Adsorbed layer on the two-sublattice honeycomb lattice, with a hard core, V₂, V₃ and ε_B

The infinite two-sublattice honeycomb lattice consists of the integer points (x, y) with x − y ≡ 1 (type A) or 2 (type B) mod 3, with metric R² = x² + xy + y². Each site has an occupation n = 0 or 1, and H = Σ V nᵢnⱼ, counting each pair once, with couplings labelled by symmetry class. No two particles may form a pair of class 1. A particle also costs ε_B on type B. The particles model adatoms on the fcc (A) and hcp (B) hollows of a (111) face, ignoring any lower symmetry of the substrate.

class | R² | example | pairs per site
1 | 1 | (1,0) to (0,1), A–B | 3/2
2 | 3 | (1,0) to (0,2), A–A | 3/2
3 | 4 | (1,0) to (−1,0), A–B | 3/2

Bound the least energy per site E₀ at each coverage θ from 0 to close packing, for (V₂, V₃, ε_B) = (5, −1, 4) and (8, −7, 6).

With spatial averages θ = ⟨n⟩ and P = ⟨nᵢnⱼ⟩, the energy per site is E = (3/2)V₂P₂ + (3/2)V₃P₃ + (1/2)ε_B θ_B. An inequality that holds in every state of a small cluster can be averaged over all the cluster's symmetry images. That makes it a linear constraint on these moments in any configuration, periodic or not. Below, a, b, c, … are the values on a cluster's sites, in order, and brackets give the classes of their pairs. Coexisting domains of two structures attain the chord between their points (θ, E). Kanamori's method proves a chord to be E₀ by writing E minus the chord as a sum of nonnegative terms. Overall θ = (θ_A + θ_B)/2.

For (5, −1, 4), E = 2θ_B + (15/2)P₂ − (3/2)P₃. A search of periodic cells suggests these structures, with moments (θ_A, θ_B, P₂, P₃):
I: the empty lattice; (0, 0, 0, 0); θ = 0, E = 0
II: particles only at (1,0), with periods (3,0), (0,3) (6-site √3×√3 cell); (1/3, 0, 0, 0); θ = 1/6, E = 0
III: particles only at (1,0), (1,2), with periods (2,2), (−2,4) (8-site 2×2 cell); (1/4, 1/4, 0, 1/4); θ = 1/4, E = 1/8
IV: vacancies on type A and particles on type B; (0, 1, 0, 0); θ = 1/2, E = 2

On the pair a (−1,0), b (1,0) [types BA; in class 3], L₁ = ⟨a(1−b)⟩ = θ_B − P₃ ≥ 0.
Chord I–II is exact, as E = (3/2)L₁ + (1/2)θ_B + (15/2)P₂ ≥ 0.
On the centred triangle a (1,0), b (−1,1), c (0,1), d (0,2) [types AABA; ac, bc, cd excluded; ab, ad, bd in class 2], the integer N = a+b+c+d has ⟨N⟩ = 3θ_A + θ_B and ⟨N²⟩ = 3θ_A + θ_B + 6P₂, so (N−1)(N−2) ≥ 0 gives L₂ = 1 − 3θ_A − θ_B + 3P₂ ≥ 0.
Chord II–III is exact, as E − ((3/2)θ − 1/4) = (3/2)L₁ + (1/4)L₂ + (27/4)P₂ ≥ 0.
On the sites of L₁, L₃ = ⟨b(1−a)⟩ = θ_A − P₃ ≥ 0.
Chord III–IV is exact, as E − ((15/2)θ − 7/4) = (7/4)L₂ + (3/2)L₃ + (9/4)P₂ ≥ 0.
On (1,0), (0,1) [types AB; excluded], L₄ = ⟨(1−a)(1−b)⟩ = 1 − θ_A − θ_B ≥ 0.
Also 1/2 − θ = (1/2)L₄, so IV is close-packed.

So at chemical potential μ the ground state has θ = 1/6 for 0 < μ < 3/2 and θ = 1/4 for 3/2 < μ < 15/2. A linear program at fixed θ also bounds E₀, starting from the range that the one-site moments leave each term alone (Fréchet's inequalities). The table gives its bound at the θ of II, III and IV as larger clusters are admitted, and the worst gap there, relative to |E| = 2 of IV.

θ | 1/6 | 1/4 | 1/2 | gap
each term alone (Fréchet) | 0 | 0 | 1/4 | 88%
plus L on ≤ 2 sites | 0 | 0 | 1/4 | 88%
plus L on ≤ 4 sites | 0 | 1/8 | 2 | 0

For (8, −7, 6), E = 3θ_B + 12P₂ − (21/2)P₃. The candidates are:
I: θ = 0, E = 0
III: θ = 1/4, E = −15/8
IV: θ = 1/2, E = 3

Chord I–III is exact, as E + (15/2)θ = (27/4)L₁ + (15/4)L₃ + 12P₂ ≥ 0.
On (0,−1), (1,0), (0,1) [types AAB; bc excluded; ab in 2; ac in 3], (b+c−a)(b+c−a−1) ≥ 0 gives L₅ = θ_A − P₂ − P₃ ≥ 0.
Chord III–IV is exact, as E − ((39/2)θ − 27/4) = (27/4)L₂ + (9/4)L₃ + (33/4)L₅ ≥ 0.
So θ = 1/4 for −15/2 < μ < 39/2. At θ = 1/2 the linear program's bound, with Fréchet's inequalities always kept, drops from 3 to −15/4 without L₂ and 1/4 without L₅. No other single L matters there.

The searches whose results were kept took 0.4 s.